Ising square-lattice fragment of seven spins with a staggered mode

With Pauli matrices X, Y, Z, and no cut-off on the quanta, whose energy is the unit,
H = h + a†a + gV(a + a†), g = 0.2,
h = 0.5(X₁ + X₂ + X₃ + X₄ + X₅ + X₆ + X₇) − 0.25(Z₁Z₂ + Z₂Z₃ + Z₃Z₄ + Z₄Z₅ + Z₄Z₇ + Z₅Z₆ + Z₆Z₇),
V = Z₁ − Z₂ + Z₃ − Z₄ + Z₅ − Z₆ + Z₇.
Enclose the lowest energy E.

Bounds are rounded outwards (lower ones down, upper ones up). Gaps come from the printed numbers.

h has the lowest level −3.7328. With |A|² = A†A, dropping |a + gV|² leaves h − 0.04V² ≥ −3.939, where
V² = 7 − 2(Z₁Z₂ − Z₁Z₃ + Z₁Z₄ − Z₁Z₅ + Z₁Z₆ − Z₁Z₇ + Z₂Z₃ − Z₂Z₄ + Z₂Z₅ − Z₂Z₆ + Z₂Z₇ + Z₃Z₄ − Z₃Z₅ + Z₃Z₆ − Z₃Z₇ + Z₄Z₅ − Z₄Z₆ + Z₄Z₇ + Z₅Z₆ − Z₅Z₇ + Z₆Z₇).
The bound ignores the commutators
C = [h, V] = −i(Y₁ − Y₂ + Y₃ − Y₄ + Y₅ − Y₆ + Y₇),
D = [V, C] = −2(X₁ + X₂ + X₃ + X₄ + X₅ + X₆ + X₇),
C†C = 7 − 2(Y₁Y₂ − Y₁Y₃ + Y₁Y₄ − Y₁Y₅ + Y₁Y₆ − Y₁Y₇ + Y₂Y₃ − Y₂Y₄ + Y₂Y₅ − Y₂Y₆ + Y₂Y₇ + Y₃Y₄ − Y₃Y₅ + Y₃Y₆ − Y₃Y₇ + Y₄Y₅ − Y₄Y₆ + Y₄Y₇ + Y₅Y₆ − Y₅Y₇ + Y₆Y₇).

Eigenstates have ⟨[H, Va]⟩ = ⟨(C − V)a − gV²⟩ = 0. Adding cg times this and its adjoint turns the square into |a + g(1 − c)V − gcC|², and leaves h − g²[(1 + c²)V² − c(1 − c)D + c²C†C]. Its lowest level, a lower bound on E for any c, is at least −3.883 at c = 0.15, −3.875 at 0.2, −3.873 at 0.25, −3.876 at 0.3 and −3.898 at 0.4 (near the best of eleven values tried, 70 ms in all). For c = 0.25 the operator is
h − 0.0425V² + 0.0075D − 0.0025C†C = −0.315 + 0.485(X₁ + X₂ + X₃ + X₄ + X₅ + X₆ + X₇) + 0.005(Y₁Y₂ − Y₁Y₃ + Y₁Y₄ − Y₁Y₅ + Y₁Y₆ − Y₁Y₇ + Y₂Y₃ − Y₂Y₄ + Y₂Y₅ − Y₂Y₆ + Y₂Y₇ + Y₃Y₄ − Y₃Y₅ + Y₃Y₆ − Y₃Y₇ + Y₄Y₅ − Y₄Y₆ + Y₄Y₇ + Y₅Y₆ − Y₅Y₇ + Y₆Y₇) − 0.165(Z₁Z₂ + Z₂Z₃ + Z₃Z₄ + Z₄Z₅ + Z₄Z₇ + Z₅Z₆ + Z₆Z₇) − 0.085(Z₁Z₃ − Z₁Z₄ + Z₁Z₅ − Z₁Z₆ + Z₁Z₇ + Z₂Z₄ − Z₂Z₅ + Z₂Z₆ − Z₂Z₇ + Z₃Z₅ − Z₃Z₆ + Z₃Z₇ + Z₄Z₆ + Z₅Z₇).

The adiabatic bound works with the coordinate q = (a + a†)/2 instead. The zero-point energy of an oscillator of frequency κ gives a†a ≥ (1 − κ²)q² − (1 − κ)/2, and what is left can be minimized at each q. The lowest level of h + 0.4qV is concave in q, so it lies above its chords, and its slope is at most 2.8 in size. At q = 0, ±0.2, …, ±1.6 it is at least −3.733, −3.753, −3.812, −3.91, −4.047, −4.222, −4.435, −4.685, −4.971. With κ = 0.6 the worst piece is −3.733 − 0.1q + 0.64q² − 0.2, at q ≈ 0.078, so E ≥ −3.937. A finer and wider grid gives −3.884 at κ = 0.7, and a coherent state at q = 0 gives E ≤ −3.732.

Ritz gives −3.805 with 1 quantum, −3.8169 with 2 and −3.819127 with 4. From below, E ≥ x if every 128×128 pivot Fₙ = h + n − x − (n + 1)g²VFₙ₊₁⁻¹V is positive, where a completed square shows Fₙ ≥ n/2 for large n. With that and Ritz at 19 quanta, E is in [−3.8191795, −3.8191794] (0.3 s). Relative to the shift from h's level (≈ 0.0864) the gaps are 139% (square), 62% (commutator) and 75% (adiabatic).

uncertified means | h | V² | D | C†C
lowest level at c = 0 | −3.69 | 6.13 | 13.28 | 7.36
at c = 0.25 | −3.70 | 6.06 | 13.24 | 7.41
Ritz state, with ⟨a†a⟩ ≈ 0.056 | −3.66 | 5.48 | 12.95 | 9.30

As g varies, with the lower bounds on the left:
g | square | commutator (c) | adiabatic (κ) | E | coherent state
0.05 | −3.744 | −3.740 (0.25) | −3.743 (0.98) | [−3.738, −3.737] | −3.732
0.1 | −3.779 | −3.763 (0.25) | −3.768 (0.93) | [−3.752, −3.751] | −3.732
0.15 | −3.840 | −3.804 (0.25) | −3.808 (0.85) | [−3.778, −3.777] | −3.732
0.2 | −3.939 | −3.873 (0.25) | −3.884 (0.7) | [−3.820, −3.819] | −3.732
0.3 | −4.412 | −4.306 (0.2) | −4.339 (0.1) | [−4.090, −4.089] | −3.865
0.4 | −6.723 | −6.704 (0.05) | −7.090 (0.05) | [−6.621, −6.620] | −6.595